He⁺ in a magic-angle cone: hypervirial bounds

In atomic units, H = −½∇² − 2/r acts in the 3D continuum region r < 8, cos θ > 1/√3, with ψ = 0 at r = 8 and ψ = 0 on the cone. Use moments of the density to locate E, the lowest level with the angular factor 3cos²θ − 1, and its force on the wall at r = R = 8, meaning −∂E/∂R at fixed potential. Levels are counted within that sector.

Bounds, including intermediate ones, are rounded outwards (lower ones down, upper ones up), and the e at which the search starts is rounded down. Gaps come from the printed numbers.

With r = 8x and e = 128E, u = r × (radial function) obeys −u″ + Qu = eu, where Q = 6/x² − 32/x. Let ∫u² dx = 1 and w = u′(1)². For g(0) = 0, the commutator with g∂ + ∂g gives ⟨Dg⟩ = g(1)w, where Dg = ½g‴ + 2(e − Q)g′ − Q′g. So
  g = x: w = 2e + 32⟨1/x⟩
  g = x²: w = 4e⟨x⟩ − 12⟨1/x⟩ + 96
  g = x³: w = 6e⟨x²⟩ − 21 + 160⟨x⟩
  g = x⁴: w = 8e⟨x³⟩ − 24⟨x⟩ + 224⟨x²⟩
  g = x⁵: w = 10e⟨x⁴⟩ − 18⟨x²⟩ + 288⟨x³⟩
  g = x⁶: w = 12e⟨x⁵⟩ + 352⟨x⁴⟩
  g = x⁷: w = 14e⟨x⁶⟩ + 33⟨x⁴⟩ + 416⟨x⁵⟩
  g = x⁸: w = 16e⟨x⁷⟩ + 84⟨x⁵⟩ + 480⟨x⁶⟩
If Dg > 0 inside and g(1) ≤ 0, the two sides have opposite signs, so no level has that e. Dg is linear in e, so checking two energies excludes all between. The windows below are placed knowing the levels, from local-energy bounds.

Removing the wall at r = 8 lowers every level, to the Coulomb level n = 2 + 1 = 3, so E ≥ −2²/(2·3²) ≥ −0.2223. The search therefore starts at e = −29.

g = x − 13x² + 122x³ − 476x⁴ + 906x⁵ − 914x⁶ + 473x⁷ − 99x⁸ has g(1) = 0 and
  x·Dg = e(2x − 52x² + 732x³ − 3808x⁴ + 9060x⁵ − 10968x⁶ + 6622x⁷ − 1584x⁸) + 188 − 3810x + 30944x² − 122932x³ + 260928x⁴ − 306119x⁵ + 188452x⁶ − 47520x⁷.
At e = −29 that is 188 − 3868x + 32452x² − 144160x³ + 371360x⁴ − 568859x⁵ + 506524x⁶ − 239558x⁷ + 45936x⁸, which stays above 0.62 on 0 < x < 1, coming closest near x = 0.18.
At e = −28 that is 188 − 3866x + 32400x² − 143428x³ + 367552x⁴ − 559799x⁵ + 495556x⁶ − 232936x⁷ + 44352x⁸, which stays above 0.4 on 0 < x < 1, coming closest near x = 0.41.
This excludes −29 ≤ e ≤ −28.

g = 2x + 5x² − 202x³ + 634x⁴ − 2523x⁶ + 4121x⁷ − 2683x⁸ + 646x⁹ has g(1) = 0 and
  x·Dg = e(4x + 20x² − 1212x³ + 5072x⁴ − 30276x⁶ + 57694x⁷ − 42928x⁸ + 11628x⁹) + 4 + 4722x − 47536x² + 142016x³ − 752103x⁵ + 1488964x⁶ − 1187064x⁷ + 351424x⁸.
At e = −15 that is 4 + 4662x − 47836x² + 160196x³ − 76080x⁴ − 752103x⁵ + 1943104x⁶ − 2052474x⁷ + 995344x⁸ − 174420x⁹, which stays above 0.47 on 0 < x < 1, coming closest near x = 0.61.
At e = −8 that is 4 + 4690x − 47696x² + 151712x³ − 40576x⁴ − 752103x⁵ + 1731172x⁶ − 1648616x⁷ + 694848x⁸ − 93024x⁹, which stays above 1.4 on 0 < x < 1, coming closest near x = 0.28.
This excludes −15 ≤ e ≤ −8.

Local-energy bounds show that the lowest level is the only one between e = −28 and −15, with the next Δ ≈ 38.9 higher. For each degree of g, linear programs extend chains of excluded windows inwards from those two values until the steps become small, each aimed part of the way to the known level and checked exactly. On what is left, any g with g(1) = 1 puts w between the extremes of Dg.
degree | new windows | e ≥ | e ≤ | gap/Δ | w ≥ | w ≤ | seconds
4 | 0 | −28 | −15 | 0.33 | 3 | 38 | 0.07
6 | 0 | −28 | −15 | 0.33 | 12 | 38 | 0.09
8 | 10 | −26.9 | −22.2 | 0.12 | 14.9 | 22.6 | 0.3
10 | 10 | −25.7 | −24.1 | 0.041 | 16.7 | 19.4 | 0.4
12 | 13 | −25.25 | −25.14 | 0.0028 | 17.48 | 17.66 | 0.5
14 | 11 | −25.211 | −25.167 | 0.0011 | 17.542 | 17.612 | 0.6
16 | 14 | −25.1820 | −25.1805 | 3.9e-5 | 17.5881 | 17.5904 | 0.8
The best of these give −0.196735 ≤ E ≤ −0.196722, and the force w/(2R³) = w/1024 lies between 0.0171758 and 0.0171782.

The eigenfunction has e ≈ −25.18, ⟨1/x⟩ ≈ 2.123, ⟨x⟩ ≈ 0.5255 and ⟨x²⟩ ≈ 0.3011 (uncertified), so the first relation reads w ≈ −50.36 + 67.94 ≈ 17.6.